Is there a gap in a four-state chain with the moves 01 ↔ 10, 03 ↔ 30 and 12 ↔ 21?

Each site of an infinite chain has the states |0⟩, |1⟩, |2⟩, |3⟩, and H = Σhᵢ, where hᵢ acts on 2 consecutive sites as P₁ + P₂ + P₃ + (1/2)P₄, with orthogonal projectors on
P₁: |01⟩ − |10⟩
P₂: 2|03⟩ − 3|30⟩
P₃: |12⟩ − 2|21⟩
P₄: |31⟩
Bound Δ, the infimum of the positive spectrum over all finite defects and domain walls between zero-energy states.

Lower bounds on the levels εₘ are rounded down.

The moves conserve the counts N(1), N(2) and N(3). Up to period 3, the repeating patterns on which no term acts are 0, 1, 2, 3, 02, 23, 002, 022, 223 and 233.

On 3 sites, h₁+h₂ splits the strings on which it acts into connected classes:
001 010 100 (and 1 more with this spectrum): [[1,−1,0], [−1,2,−1], [0,−1,1]]/2, eigenvalues 0, 1/2, 3/2
003 030 300 (and 1 more with this spectrum): [[4,−6,0], [−6,13,−6], [0,−6,9]]/13, eigenvalues 0, 7/13, 19/13
012 021 102: [[7,−4,−5], [−4,8,0], [−5,0,5]]/10, characteristic polynomial x(10x² − 20x + 9), eigenvalues 0, (10 − √10)/10, (10 + √10)/10
013 103 130: [[13,−13,0], [−13,21,−12], [0,−12,18]]/26, characteristic polynomial x(13x² − 26x + 11), eigenvalues 0, (13 − √26)/13, (13 + √26)/13
031 301 310: [[21,−12,0], [−12,31,−13], [0,−13,26]]/26, characteristic polynomial 104x³ − 312x² + 260x − 57, eigenvalues 0.347, 0.902, 1.75
032 302 (and 2 more with this spectrum): [[4,−6], [−6,9]]/13, eigenvalues 0, 1
112 121 211 (and 1 more with this spectrum): [[1,−2,0], [−2,5,−2], [0,−2,4]]/5, eigenvalues 0, 3/5, 7/5
120 201 210: [[2,0,−4], [0,5,−5], [−4,−5,13]]/10, characteristic polynomial x(5x² − 10x + 3), eigenvalues 0, (5 − √10)/5, (5 + √10)/5
131 (and 4 more with this spectrum): 1/2
312 321: [[7,−4], [−4,8]]/10, characteristic polynomial 10x² − 15x + 4, eigenvalues (15 − √65)/20, (15 + √65)/20

Lower bounds. Let εₘ be the least nonzero level of m consecutive terms with open ends. Terms more than 1 apart commute, so their products are ≥ 0, and ‖h‖ ≤ 1. Squaring the block and adding its translates, as Knabe did, then gives Δ ≥ (mεₘ − 1)/(m − 1), which no length below makes positive. A semidefinite program also looks for a γ for which H² − γH splits into positive m-term pieces and positive distant products, so Δ ≥ γ.
m | largest matrix | εₘ ≥ | in the class of | unknowns in the program | γ | seconds
2 | 3 | 0.3468 | 312 | 4 | none | 0.03
3 | 6 | 0.1875 | 3120 | 44 | none | 0.1
4 | 10 | 0.1023 | 31200 | 350 | none | 0.4
5 | 20 | 0.0627 | 312000 | – | not run | 0.4

Upper bounds. H maps a finite defect in such patterns only to other shapes and positions of it, and any positive level among these is at least Δ (z is the Bloch phase per step, tried at ±1). A search of hundreds of defects for low levels gave these examples:
- …333 111… cannot move. On it H = 1/2.
- …000 3 000… only hops, in steps of 1. On it 13H = 13 − 6z − 6z⁻¹. At z = 1 this is 1/13.
- …000 1 000… only hops, in steps of 1. On it 2H = 2 − z − z⁻¹. Its rank is 0 at z = 1 but 1 at z = −1. So a band rises continuously from zero, as about 0.50 times the squared change in wave number.

Hence Δ = 0, and no block of any length could give a positive bound.